The mean repulsion in the lowest ⁴Pᵉ level of Si¹¹⁺, from bounds on energies

Si¹¹⁺ has three electrons around a clamped point nucleus of charge Z = 14. In the continuum, H = Σᵢ(pᵢ²/2 − 14/rᵢ) + Σᵢ<ⱼ 1/rᵢⱼ hartree. The sector ⁴Pᵉ has spin 3/2, L = 1 and even parity, with multiplets at E₁ ≤ E₂ ≤ …. Enclose the mean of A = Σᵢ<ⱼ 1/rᵢⱼ in the exact state at E₁.

Bounds are rounded outwards (lower ones down, upper ones up), with the last percentage rounded down. Widths and that percentage come from the printed numbers.

Let E(s) be the lowest ⁴Pᵉ level of H + sA. Using the exact state as a trial function for it gives E(s) ≤ E₁ + s⟨A⟩. So an upper bound on E₁ and a lower bound on E(s) confine ⟨A⟩, from below if s > 0 and from above if s < 0. With 300 Gaussians exp(−Σ aᵢⱼ rᵢ·rⱼ) times one component of u × v, with u and v linear in the rᵢ, projected on ⁴Pᵉ, E₁ ≤ −138.699597. That state has ⟨A⟩ = 7.9779, which isn't a bound. A separate calculation gives E₁ ≥ −138.700 and E₂ ≥ −127.656.

The free step is s = −1, where the sector begins with 1s2p² at −147. It gives ⟨A⟩ ≤ 8.301. For comparison, unscreened orbitals (1s2p²) have, in Slater integrals, 2F⁰(1s,2p) − 2G¹(1s,2p)/3 + F⁰(2p,2p) − F²(2p,2p)/5 = (118/243 − 224/6561 + 93/512 − 9/512)Z ≈ 0.6155Z = 8.617.

Smaller steps need Temple's inequality, and so a lower bound ρ on the second level of H + sA. For s > 0, A ≥ 0 lets ρ stay at −127.656. For s < 0, H + sA = (1 − |s|)H + |s|(H − A), so ρ = −127.656(1 − |s|) − 147|s| will do. We reoptimize the Gaussians for each s, and use the form of the inequality that weights the residual by inverse kinetic energy, in ball arithmetic. The sixth column is the width of E(s)'s enclosure divided by the size of s.
s | ρ | E(s) ≤ | E(s) ≥ | ⟨A⟩ | width per step | seconds
−0.3 | −133.460 | −141.122364 | −141.122644 | ≤ 8.0769 | 9.3×10⁻⁴ | 15
−0.1 | −129.591 | −139.500668 | −139.500851 | ≤ 8.0126 | 0.0018 | 18
−0.03 | −128.237 | −138.939230 | −138.939413 | ≤ 7.9939 | 0.0061 | 18
−0.01 | −127.850 | −138.779409 | −138.779587 | ≤ 7.9990 | 0.018 | 17
0.01 | −127.656 | −138.619851 | −138.620026 | ≥ 7.9571 | 0.018 | 18
0.03 | −127.656 | −138.460555 | −138.460736 | ≥ 7.9620 | 0.0060 | 18
0.1 | −127.656 | −137.905095 | −137.905275 | ≥ 7.9432 | 0.0018 | 18
0.3 | −127.656 | −136.335946 | −136.336165 | ≥ 7.8781 | 7.3×10⁻⁴ | 18

The best steps are 0.03 and −0.03, so 7.9620 ≤ ⟨A⟩ ≤ 7.9939, a width of 0.40% of 7.9779. At s = 0 the same inequality gives E₁ ≥ −138.699772, a width of only 1.8×10⁻⁴. The upper bounds at s = 0 and ±0.3 bend as −0.33s², so a step costs about 0.33|s| + 1.8×10⁻⁴/|s|. That is least at |s| = 0.023, where the two sides add up to 0.031, against the actual 0.032.

With −138.699772 ≤ E₁ ≤ −138.699597, the virial theorem 2E₁ = ⟨A⟩ − 14⟨Σ1/rᵢ⟩ puts ⟨Σ1/rᵢ⟩ in [20.3829, 20.3853], against 21.00 without repulsion. By Jensen's inequality the mean distance between two electrons is at least 3/7.9939 ≥ 0.375, and the trial state's is 0.466. The unscreened 8.617 is at least 7.7% too high.